The best order of 7 unequal ions on a ring

7 classical particles move on a circle of radius 1: 3 of kind A (charge q = 2), 2 of kind B (charge q = 3) and 2 of kind C (charge q = 9). A pair at chord distance r adds qq′/r. Find the order in the ground state, and enclose its energy E₀.

Bounds, including the cost of other orders, are rounded outwards (lower ones down, upper ones up), and the closest rival's energy down and its slack up. Percentages come from the printed bounds.

Clusters first. Each pair is best off diametrically opposite, which gives AA 3 × 2, AB 6 × 3, AC 6 × 9, BB 1 × 4.5, BC 4 × 13.5, CC 1 × 40.5. So E₀ ≥ 177. The sum of a triple's three such pair energies has the minimum (certified as below) AAA 6.928 (×1), AAB 9.206 (×6), AAC 22.265 (×6), ABB 12.079 (×3), ABC 28.524 (×12), ACC 64.564 (×3), BBC 35.587 (×2), BCC 75.937 (×2). Each pair lies in 5 triples, and dividing the total by 5 gives E₀ ≥ 198.20. The 35 clusters of 4, divided by 10, give 215.06. The 21 clusters of 5, divided by 10, give 229.60.

In a fixed cyclic order a pair's angle θ stays between 0 and 2π, and with r = 2 sin(θ/2) its energy has a second derivative of at least (1/8)qq′. Under shifts δ with Σqδ = 0, the pairs' Taylor terms ½ × (1/8)qq′(δ − δ′)² add up to (15/8)Σqδ², as Σq = 30. So trial angles with net torques G (per radian) bound their whole order by E ≥ E_trial − Σ (2/15)G²/q. Take ABACABC at 0, 38.4, 76.7, 135.7, 195.4, 234.8, 300.9 degrees. For each later particle, a row gives the distance, the pair energy and the torque on that particle, each calculated from the angles.
A₁ | 0.658, 9.12224, 13.098 | 1.241, 3.2234, 2.037 | 1.852, 9.71712, 1.978 | 1.982, 2.0182, −0.136 | 1.776, 3.37908, −0.876 | 0.986, 18.24881, −16.095
B₂ | 0.656, 9.14516, 13.168 | 1.501, 17.98351, 7.913 | 1.96, 3.06146, 0.311 | 1.98, 4.54648, −0.328 | 1.504, 17.95595, −7.873
A₃ | 0.985, 18.27695, 16.152 | 1.721, 2.32478, 0.689 | 1.964, 3.05563, 0.296 | 1.853, 9.71368, −1.972
C₄ | 0.995, 18.08205, 15.755 | 1.522, 17.74046, 7.563 | 1.983, 40.84015, 2.652
A₅ | 0.674, 8.89956, 12.428 | 1.592, 11.3065, 4.299
B₆ | 1.091, 24.7538, 19.022
particle | G | slack
A₁ | −0.006 | 2.4×10⁻⁶
B₂ | −0.093 | 0.00038
A₃ | 0.04 | 0.00011
C₄ | 0.073 | 7.9×10⁻⁵
A₅ | −0.108 | 0.00078
B₆ | 0.061 | 0.00017
C₇ | 0.033 | 1.6×10⁻⁵
The rows' pair energies sum to 45.70885 + 52.69256 + 33.37104 + 76.66266 + 20.20606 + 24.7538. The minimum for ABACABC is therefore in [253.3934, 253.3950].

trial for ABACABC | lower | upper | gap/E₀
equal spacing | 205 | 260 | 22%
equilibrium rounded to 5° | 251.5 | 253.6 | 0.83%
equilibrium rounded to 1° | 253.30 | 253.41 | 0.043%
equilibrium rounded to 0.1° | 253.3934 | 253.3950 | 0.00063%
Measured from the final upper bound, the cluster bounds leave 30%, 22%, 15% and 9.4%.

The closest rival, AACABBC, taken at 0, 34.5, 93.9, 152.9, 191.3, 234.8, 300.5, has the torques 0.031, −0.061, 0.005, −0.003, 0.052, −0.02, −0.005, so it can't go below its energy less its slack, 253.4118 − 0.0005 = 253.4113. Certifying all 18 orders (up to rotation and reflection) at their equilibria, in interval arithmetic, took 0.04 s. The table has the lowest 14 and the highest two.
rank | order | spacings, each to the nearest degree | E, at least
1 | ABACABC | 38, 38, 59, 60, 39, 66, 59 | 253.39484
2 | AACABBC | 34, 59, 59, 38, 43, 66, 60 | 253.4117
3 | AACBABC | 34, 59, 65, 38, 38, 65, 59 | 253.555
4 | AABCABC | 33, 38, 65, 60, 39, 66, 59 | 253.562
5 | AABCBAC | 33, 38, 65, 66, 39, 60, 59 | 253.564
6 | AAACBBC | 33, 33, 59, 66, 45, 66, 59 | 253.593
7 | ABBACAC | 38, 42, 38, 59, 62, 62, 59 | 253.603
8 | ABABCAC | 38, 37, 38, 65, 62, 62, 59 | 253.783
9 | AABBCAC | 33, 37, 43, 66, 62, 62, 58 | 253.807
10 | AABACBC | 33, 37, 38, 59, 68, 68, 58 | 253.866
11 | AABCACB | 32, 37, 65, 62, 62, 65, 37 | 254.003
12 | AAABCBC | 32, 32, 37, 65, 68, 68, 58 | 254.090
13 | AABBACC | 33, 36, 42, 38, 59, 94, 58 | 254.78
14 | ABABACC | 38, 36, 36, 38, 59, 94, 59 | 254.79
17 | AAABBCC | 32, 31, 36, 43, 66, 94, 58 | 255.06
18 | AAABCCB | 31, 31, 37, 65, 94, 65, 37 | 255.28
The first equilibrium's energy is at most 253.39485. So 253.39484 ≤ E₀ ≤ 253.39485, and the ground state is ABACABC. Any inequivalent order costs at least 0.016 more, about 0.0063% of E₀.